Frustrated array of π junctions at offset charge 1/2 on the zigzag chain: moment bootstrap

On the infinite zigzag chain (short bonds join i to i + 1, and long bonds i to i + 2), each site has a phase θ and an integer charge n = −i∂/∂θ. A site has 2 short bonds and 2 long bonds. With ν = n − 1/2 and θ_ij = θ_i − θ_j,
H = ½ Σ ν_i² + Σ_short cos θ_ij + ¼ Σ_long cos θ_ij.
Bound the ground-state energy per site, e.

Bounds and proved ranges are rounded outwards (lower ends down, upper ends up). Gaps come from the rounded bounds.

A first lower bound is an uncertainty relation. Let C + iS = −Σ_short exp i(θ − θ_j) − ¼ Σ_long exp i(θ − θ_j) around a site, so that C² + S² ≤ 25/4. For A = ν − i(0.4)S, A†A ≥ 0 reads ν² ≥ 0.4C − 0.16S². A site's energy is at least ½ν² − ½C ≥ 0.08C² − 0.3C − 1/2, so e ≥ −25/32. Using instead ν² ≥ 1/4 and C ≤ 5/2 gives −9/8.

Trial states give the upper bounds −0.2055 from a mean-field product with ⟨n⟩ = 0.50 and |⟨exp iθ⟩| = 0.77; −0.2608 from a product of clusters of 4 sites; −0.2659, −0.2837, −0.2852 and −0.2854 from matrix-product states of bond dimension 2, 4, 8 and 12.

The bootstrap works with the moments of a large periodic lattice's ground state, which stays a ground state when averaged over the space group, complex conjugation, the global phase and (θ, ν) → (−θ, −ν). Let 1 be a neighbour of site 0 across a short bond and 2 be a neighbour across a long bond, with a prime for another such neighbour, and average over the choices. Products are Weyl-ordered. Then
e = ½⟨ν²⟩ + ⟨cos(θ₀ − θ₁)⟩ + ¼⟨cos(θ₀ − θ₂)⟩.
Minimizing this under constraints that the ground state obeys gives a lower bound. For any operators O, the matrix ⟨O†O′⟩ is positive (positivity), and ⟨[H, O]⟩ = 0 (stationarity). As no O can lower the energy, the matrix G(O, O′) = ½⟨O†[H, O′] + O′†[H, O]⟩ is positive too (stability). For example,
⟨[H, ν₀ exp i(θ₀ − θ₁)]⟩ = 1/2 + ½⟨cos(θ₁ − θ₁′)⟩ + ¼⟨cos(θ₁ − θ₂)⟩ − ⟨ν₀ν₁ cos(θ₀ − θ₁)⟩ + ⟨ν₀² cos(θ₀ − θ₁)⟩ − ½⟨cos(2θ₀ − 2θ₁)⟩ − ½⟨cos(2θ₀ − θ₁ − θ₁′)⟩ − ¼⟨cos(2θ₀ − θ₁ − θ₂)⟩ = 0
⟨[H, ν₀ exp i(θ₀ − θ₂)]⟩ = 1/8 + ⟨cos(θ₁ − θ₂)⟩ + (1/8)⟨cos(θ₂ − θ₂′)⟩ − ⟨ν₀ν₂ cos(θ₀ − θ₂)⟩ + ⟨ν₀² cos(θ₀ − θ₂)⟩ − (1/8)⟨cos(2θ₀ − 2θ₂)⟩ − ⟨cos(2θ₀ − θ₁ − θ₂)⟩ − (1/8)⟨cos(2θ₀ − θ₂ − θ₂′)⟩ = 0
G(ν, ν) = −⟨cos(θ₀ − θ₁)⟩ − ¼⟨cos(θ₀ − θ₂)⟩
G(exp(iθ), exp(iθ)) = 1/2
G(ν exp(iθ), ν exp(iθ)) = 1/8 + (3/2)⟨ν²⟩ − ⟨cos(θ₀ − θ₁)⟩ − ¼⟨cos(θ₀ − θ₂)⟩
G(exp(iθ), ν exp(iθ)) = 1/4 + ⟨ν²⟩

The first rung is positivity for the operators 1, ν₀, and ν_j and exp ±iθ_0j for the 4 neighbours j of site 0. Later rungs add stationarity and stability, which grow with the moments in use, and these groups of operators (not counting any that the first rung has):
phases (29 operators): exp iθ within seven steps
far (42 operators): ν and exp iθ_ij on bonds with an end within two steps
two-step (20 operators): exp iθ_ik for two-step paths ijk that contain site 0
doubles (44 operators): exp 2iθ_ij on bonds at site 0, and exp ±i(θ_ji + θ_jk) for paths ijk that contain site 0
kicks (26 operators): exp iθ_i times 1, ν_i, ν_j or exp iθ_ij on the same bonds
currents (16 operators): ν_i exp ±iθ_ij there
integers: ⟨O†N(N − 1)O′⟩ is positive for phase factors O, as N = n₀ or n₀ + n_j is a whole number
Each dual certificate is checked in interval arithmetic. Its residual is controlled by a priori bounds from ⟨ν²⟩ ≤ 2.8, which holds because e is at most the energy of n = 0.

Each row keeps the earlier constraints. Where there was a choice, the first column shows the gap that each candidate would leave, and the best was taken. Gaps to −0.2854 are relative to the best trial state's gain over the state n = 0, which is 1/8 + 0.2854 = 0.4104.
gap if added | added | moments | largest matrix | e ≥ | gap | seconds (other candidates excluded)
– | first rung | 15 | 14 | −0.3751 | 22% | 0.02
phases 22%, far 22%, two-step 21%, doubles 9.7%, kicks 13%, currents 13%, integers 22%, stationarity 22%, stability 22% | doubles | 166 | 58 | −0.3251 | 9.7% | 0.08
phases 9.7%, far 8.9%, two-step 9.0%, kicks 9.7%, currents 6.3%, integers 9.7%, stationarity 9.7%, stability 9.7% | currents | 206 | 74 | −0.3114 | 6.3% | 0.1
phases 6.3%, far 5.8%, two-step 5.8%, kicks 6.3%, integers 5.4%, stationarity 6.0%, stability 6.2% | integers | 249 | 74 | −0.3075 | 5.4% | 0.2
phases 5.4%, far 4.0%, two-step 4.0%, kicks 5.4%, stationarity 5.1%, stability 5.3% | far | 496 | 116 | −0.3017 | 4.0% | 0.6
phases 4.0%, two-step 3.9%, kicks 4.0%, stationarity 3.6%, stability 3.7% | stationarity | 496 | 116 | −0.3002 | 3.6% | 0.6
phases 3.6%, two-step 3.5%, kicks 3.6%, stability 3.4% | stability | 830 | 116 | −0.2995 | 3.4% | 3
phases 3.4%, two-step 3.4%, kicks 3.4% | two-step | 956 | 130 | −0.2992 | 3.4% | 4
phases 3.4%, kicks 3.4% | phases | 976 | 130 | −0.2992 | 3.4% | 3
– | kicks | 1246 | 130 | −0.2992 | 3.4% | 6
The last rung has 132 stationarity equations. Its gap is 5.6% without currents, 4.7% without doubles, 4.5% without integers, 3.6% without stationarity, 3.6% without far, 3.5% without stability and still 3.4% without any one of two-step, phases or kicks.

Some optimal moments of the first and last rungs follow. They are uncertified, and quantities at an optimum use their unrounded values. Extremizing a moment on the last rung, with the energy held below the best trial state's, proves a range for it. A dash marks a first-rung moment that isn't in e, or a range that wasn't calculated.
moment | first rung | last rung | proved range
⟨ν²⟩ | 0.250 | 0.401 | 0.359 to 0.459
⟨cos(θ₀ − θ₁)⟩ | −0.50 | −0.61 | −0.65 to −0.49
⟨cos(θ₀ − θ₂)⟩ | 0.00 | 0.43 | 0.11 to 0.53
⟨ν₀ν₁⟩ | – | −0.187 | –
⟨cos(2θ₀ − 2θ₁)⟩ | – | 0.143 | –
At the last optimum, G(exp(iθ), ν exp(iθ))² ≤ G(exp(iθ), exp(iθ)) G(ν exp(iθ), ν exp(iθ)) reads 0.651² ≤ 0.500 × 1.23. In all, −0.2992 ≤ e ≤ −0.2854. Fitted to the last rung's moments, the operator A ≈ ν₀ + 0.66i Σ_short sin θ_0j − 0.031i Σ_long sin θ_0j + 0.11i Σ_short sin 2θ_0j + 0.012i Σ_long sin 2θ_0j has ⟨A†A⟩ = 0.016 before rounding, against 0.40 for its first term alone, so its square is a nearly tight constraint.

With doubles, currents, integers, far and stationarity added, at other Josephson couplings:
factor | e ≥ | trial state's e | ⟨ν²⟩
1/4 | 0.0375 | 0.0451 | 0.250 to 0.292
1/2 | −0.066 | −0.052 | 0.263 to 0.349
2 | −0.839 | −0.823 | 0.56 to 0.67
4 | −2.0377 | −2.0280 | 0.895 to 0.960